Quantum bond vibrations in a C₁₉H₁₃⁺ skeleton with one five-membered ring, one six-membered ring, one seven-membered ring and one eight-membered ring

In a Su–Schrieffer–Heeger model without Coulomb terms, 18 π electrons in all, each of spin ½, move on 19 carbon atoms, bonded along 1–2–3–4–5–1, 3–9–8–7–6–4, 6–19–18–17–16–15–14–7, 8–10–11–12–13–14. The one-electron matrix h has −t on each of the 22 bonds, and each t is the coordinate of its own untruncated oscillator, with the potential (t − 1)²/κ and the quantum ω. In units of an unstrained bond's hopping, κ = 0.4 and ω = 0.1. Enclose the ground energy E, counted from the free oscillators' zero-point energy.

Bounds are rounded outwards (lower ones down, upper ones up), and both terms of a bond's energy are rounded so as to lower it. The tables' gaps come from the printed numbers.

At t = 1, det(x + h) = x(x¹⁸ − 22x¹⁶ + 200x¹⁴ − 2x¹³ − 979x¹² + 28x¹¹ + 2809x¹⁰ − 150x⁹ − 4801x⁸ + 388x⁷ + 4723x⁶ − 498x⁵ − 2424x⁴ + 284x³ + 519x² − 46x − 25). The occupied Hückel levels are −2.510, −2.087, −1.838, −1.578, −1.437, −1.372, −0.889, −0.728, −0.317, which before rounding give −25.513. A Lewis structure that doubles 1–5, 3–4, 6–19, 7–14, 8–9, 10–11, 12–13, 15–16, 17–18, at t = 1.4, gives E ≤ −9·2.4 = −21.6.

At any geometry the electrons' energy is at least −tr|X| − μ, with X = h − μ, and tr|X| ≤ tr(A + XA⁻¹X)/2 for every matrix A > 0. That is quadratic in the t's, so H lies above a set of softened harmonic oscillators. For μ = 0 and a diagonal A, each atom adds −A/2. A bond gains −ct², with c the mean of 1/A on its two atoms, and its ground energy is −c/(1 − κc) + (ω/2)(√(1 − κc) − 1).
A = 1.9, as in McClelland's bound, gives E ≥ −19·0.95 − 22(0.6667 + 0.0056) = −32.8406. Better, take A = 1.8 on the 13 atoms with two bonds and 2.2 on the six atoms with three bonds:
nine bonds of type 2–2: c = 5/9, 1 − κc = 7/9, energy −0.7143 − 0.006
eight bonds of type 2–3: c = 50/99, 1 − κc = 79/99, energy −0.633 − 0.0054
five bonds of type 3–3: c = 5/11, 1 − κc = 9/11, energy −0.5556 − 0.0048
So E ≥ −(13·1.8 + 6·2.2)/2 − 9·0.7203 − 8·0.6384 − 5·0.5604 = −32.6919.

From above, relaxing the bonds to t = 1 + κp, with p the bond order, moves the levels to −3.05, −2.57, −2.29, −1.95, −1.77, −1.71, −1.11, −0.92, −0.41, at an elastic cost of 3.032. From the unrounded levels, that determinant gives E ≤ −28.535, and mixing in states with one phonon and one electron–hole pair gives E ≤ −28.590 (30 ms). The unrounded levels' HOMO–LUMO gap goes from 0.317 to 0.453. The tables give upper minus lower bound relative to the upper bound's gain over Hückel, here 3.077. The choice A = |X|, with μ at the Fermi level, makes the inequality exact at one geometry. At the relaxed one its diagonal is 1.64, 1.51, 1.93, 1.87, 1.52, 1.88, 1.81, 1.94, 1.52, 1.57, 1.64, 1.62, 1.59, 1.89, 1.53, 1.62, 1.55, 1.62, 1.51. The first two rows are worked above, and each later bound is a separate certificate with a full matrix A.
A | E ≥ | gap
a number | −32.8406 | 138%
by number of bonds | −32.6919 | 133%
|X| with every t ≈ 1.23 | −28.917 | 11%
|X| at the relaxed geometry | −28.819 | 7.4%
optimized (10 ms) | −28.800 | 6.8%

At the relaxed geometry the comparison potential touches the true one and is convex, so for classical nuclei that geometry is the global minimum (to 10⁻⁶ in energy). The optimized A leaves frequencies of 0.59 to 0.90 times ω. Against the determinant it loses 0.265, 5.6% of that in the potential's minimum and 94.4% in zero-point energy, while the phonon admixture gains 0.055. Uncertified:
bonds | Hückel p | relaxed t | mean t in the lower bound
1–2 | 0.68 | 1.28 | 1.28
1–5 | 0.63 | 1.24 | 1.24
2–3 | 0.55 | 1.21 | 1.21
3–4 | 0.44 | 1.17 | 1.17
3–9 | 0.62 | 1.26 | 1.26
4–5 | 0.60 | 1.25 | 1.24
4–6 | 0.52 | 1.20 | 1.21
6–7 | 0.44 | 1.17 | 1.18
6–19 | 0.59 | 1.25 | 1.23
7–8 | 0.51 | 1.21 | 1.21
7–14 | 0.52 | 1.21 | 1.20
8–9 | 0.58 | 1.23 | 1.22
8–10 | 0.51 | 1.20 | 1.20
10–11 | 0.71 | 1.29 | 1.28
11–12 | 0.59 | 1.23 | 1.23
12–13 | 0.69 | 1.28 | 1.28
13–14 | 0.57 | 1.23 | 1.22
14–15 | 0.47 | 1.18 | 1.19
15–16 | 0.72 | 1.30 | 1.29
16–17 | 0.55 | 1.21 | 1.22
17–18 | 0.67 | 1.28 | 1.26
18–19 | 0.60 | 1.23 | 1.24

one change | range of relaxed t | E ≥, relaxed A | E ≥, optimized A | E ≤ | gap
ω = 0.03 | as above | −28.621 | −28.619 | −28.553 | 2.2%
ω = 0.3 | as above | −29.384 | −29.261 | −28.678 | 18%
ω = 0.5 | as above | −29.949 | −29.677 | −28.750 | 29%
ω = 1 | as above | −31.362 | −30.612 | −28.889 | 51%
κ = 0.1 | 1.04 to 1.07 | −26.343 | −26.342 | −26.283 | 7.7%
κ = 0.2 | 1.09 to 1.15 | −27.170 | −27.164 | −27.052 | 7.3%
κ = 0.3 | 1.13 to 1.22 | −27.995 | −27.983 | −27.821 | 7.0%
κ = 1.2 | 1.41 to 2.03 | unstable | −35.352 | −34.802 | 5.9%
κ = 1.5 | 1.47 to 2.34 | unstable | −37.869 | −37.210 | 5.6%